Error bounds on the inverse-distance sum at H in trans-HSNO

HSNO is a chain H–S–N–O with dihedral angle τ (0° is cis), with z pointing from S to N and H in the yz plane on the +y side. It has S–H = 1.35 Å, S–N = 1.91 Å, O–N = 1.17 Å, ∠HSN = 90°, ∠ONS = 116° and τ = 180°. Ĥ is the Coulomb Hamiltonian of 14 electrons (18 more are frozen) in 10 orbitals: 9a′² 10a′² 11a′² 2a″² 12a′² 3a″² 13a′² of Hartree–Fock (RHF) in cc-pVDZ, and the lowest 3 of the 4 virtual combinations closest to the STO-3G space. Its rounded integrals define a finite-basis problem, not the continuum one. Energies are in mEh, with totals counted from E(RHF) = −527.326 Eh. The Fock levels are 9a′ −894 (42% on O), 10a′ −718 (52% on O), 11a′ −695 (49% on N), 2a″ −649 (55% on O), 12a′ −543 (63% on S), 3a″ −398 (94% on S), 13a′ −387 (38% on S), 4a″ 140 (58% on N), 14a′ 209 (51% on S) and 15a′ 394. Percentages are uncertified weights of orbitals on atoms and, below, of vectors in excitations i → a of the RHF determinant (only the largest are listed).

ψ is the lowest of 2528 ¹A′ states (in Cs), and A is the inverse-distance sum at H, Σ1/r over the active electrons, with r measured from the H nucleus (in a₀⁻¹). Operators are projected on these states. Enclose ⟨A⟩ in ψ from the means E, a and standard deviations σ, Δ of Ĥ, A in trial states φ: configuration interaction truncated by excitation rank. A sharp floor under the second level may be used. Bounds are rounded outwards. Widths are taken from the printed bounds; other table entries, intermediate steps and diagnostics use unrounded values.

As an exception, ratios quoted in the text come from the printed numbers. Bounds on sin θ are rounded up, and the worst-case cos θ down.

The one-electron matrix of A has the rounded eigenvalues 0.155 (×2), 0.172, 0.218, 0.221, 0.265, 0.34, 0.345, 0.463, 1.217. Filling the unrounded ones from either end with 7 pairs gives A₋ = 3.05 ≤ A ≤ A₊ = 6.14. Shell by shell, RHF gives 2×0.3194 (9a′) + 2×0.2629 (10a′) + 2×0.2362 (11a′) + 2×0.1838 (2a″) + 2×0.5825 (12a′) + 2×0.3296 (3a″) + 2×0.2459 (13a′) ≈ 4.32. The determinant's Δ² = 2×0.335² (12a′ → 15a′) + 2×0.121² (10a′ → 15a′) + 2×0.112² (9a′ → 15a′) + 2×0.0623² (13a′ → 14a′) + 2×0.0570² (11a′ → 15a′) + 2×0.0424² (12a′ → 14a′) + … ≈ 0.548², and its σ² = 332² is 29% 2a″² → 4a″², 18% 10a′ 2a″ → 4a″ 14a′ and 9.0% 12a′² → 15a′². The second ¹A′ level (58% 3a″ → 4a″), rounded down, is β = 88. A verified Cholesky factorization of Ĥ − β plus a rank-one term proves that only ψ lies below it (this step needs the whole matrix, and is not timed below).

Write ψ = φ cos θ + χ sin θ, with χ ⊥ φ. Any admixture of levels above β adds to the spread of φ's energy, so (Temple, Eckart) tan θ ≤ σ/(β − E), which for CISD is 117.9/(88 + 95.0): at worst, sin θ = 0.5416 and cos θ = 0.8406. If B ⪰ 0 has mean b in φ, Cauchy–Schwarz gives ⟨B⟩ ≥ ⟨ψ|B|φ⟩²/b ≥ (b cos θ − Δ sin θ)²/b for a positive bracket (Weinhold). Here a = 4.336 and Δ = 0.5049. For B = A − 3.05 the bracket is 1.286×0.8406 − 0.5049×0.5416 = 0.808, so ⟨A⟩ ≥ 3.05 + 0.808²/1.286 ≈ 3.55. For B = 6.14 − A the bracket is 1.804×0.8406 − 0.5049×0.5416 = 1.243, so ⟨A⟩ ≤ 6.14 − 1.243²/1.804 ≈ 5.29.

The same steps for each trial state, with the milliseconds taken to find it, give:
φ | dimension | ms | E | σ | a | Δ | sin θ ≤ | lower | upper
RHF | 1 | <0.1 | 0.0 | 332 | 4.320 | 0.548 | 0.967 | A₋ | A₊
CISD | 136 | 2 | −95.0 | 118 | 4.336 | 0.505 | 0.542 | 3.55 | 5.29
CISDT | 604 | 23 | −98.8 | 90.0 | 4.338 | 0.505 | 0.434 | 3.73 | 5.05
CISDTQ | 1528 | 450 | −102.8 | 19.5 | 4.340 | 0.498 | 0.102 | 4.22 | 4.46
CISDTQ5 | 2268 | 1200 | −102.9 | 10.7 | 4.340 | 0.498 | 0.0561 | 4.28 | 4.41

Every interval contains the RHF value, 4.3204, so the direction of the correlation shift is not decided. The width at CISDTQ5 is 6.5 times 0.0200, the distance from RHF's 4.3204 to the uncertified true 4.3404.

Diagonalization (uncertified) gives E₀ = −102.95 and ⟨A⟩ = 4.3404, and locates the slack. For some of the trial states, the table compares the bound on sin θ that an exact E₀ would allow with the true value, and then shows what the error χ is made of and how much it changes ⟨A⟩:
φ | E − E₀ | Eckart's √((E − E₀)/(β − E₀)) | true sin θ | χ | cosine of χ and (A − a)φ | linear term, sin 2θ ⟨χ, Aφ⟩ | ⟨A⟩ − a
CISD | 8.0 | 0.21 | 0.084 | 44% triples | 0.043 | 0.0036 | 0.0042
CISDT | 4.1 | 0.15 | 0.050 | 88% quadruples | 0.033 | 0.0017 | 0.0021
CISDTQ | 0.13 | 0.027 | 0.0072 | 69% 5-fold excitations | 0.025 | 0.00018 | 0.00019
CISDTQ5 | 0.038 | 0.015 | 0.0036 | 97% 6-fold excitations | 0.0065 | 2.4×10⁻⁵ | 2.8×10⁻⁵

At CISDT, the bound on sin θ is 8.7 times the truth: it allows for an error only 191 above E₀, while the root-mean-square excitation is 1820. For CISDT, (A − a)φ is 89% singles and χ mainly quadruples, and taking the two as parallel overstates the linear term 30-fold.

With CISDTQ5's sin θ ≤ 0.0561, the same quantity at some other places is bounded too:
place | range | RHF | a | Δ | lower | upper
S | [4.19, 7.31] | 5.641 | 5.663 | 0.369 | 5.617 | 5.710
N | [4.69, 8.95] | 6.88 | 6.92 | 0.494 | 6.86 | 6.99
O | [3.82, 9.26] | 7.7 | 7.67 | 0.503 | 7.59 | 7.73

This proves the order H < S < N < O.

Varying S–H, with new orbitals, CISDTQ5 gives:
S–H | β − E | σ | sin θ ≤ | range | a | Δ | lower | upper
1.20 Å | 191 | 8.97 | 0.0469 | [3.19, 6.39] | 4.52 | 0.501 | 4.46 | 4.57
1.35 Å | 191 | 10.7 | 0.0561 | [3.05, 6.14] | 4.34 | 0.498 | 4.28 | 4.41
1.60 Å | 190 | 14.0 | 0.0732 | [2.82, 5.68] | 4.01 | 0.475 | 3.93 | 4.09
1.80 Å | 189 | 16.8 | 0.0889 | [2.65, 5.34] | 3.76 | 0.448 | 3.67 | 3.86
2.20 Å | 120 | 23.0 | 0.188 | [2.37, 4.78] | 3.37 | 0.384 | 3.19 | 3.56

So ⟨A⟩ falls at each step from 1.20 Å to 2.20 Å.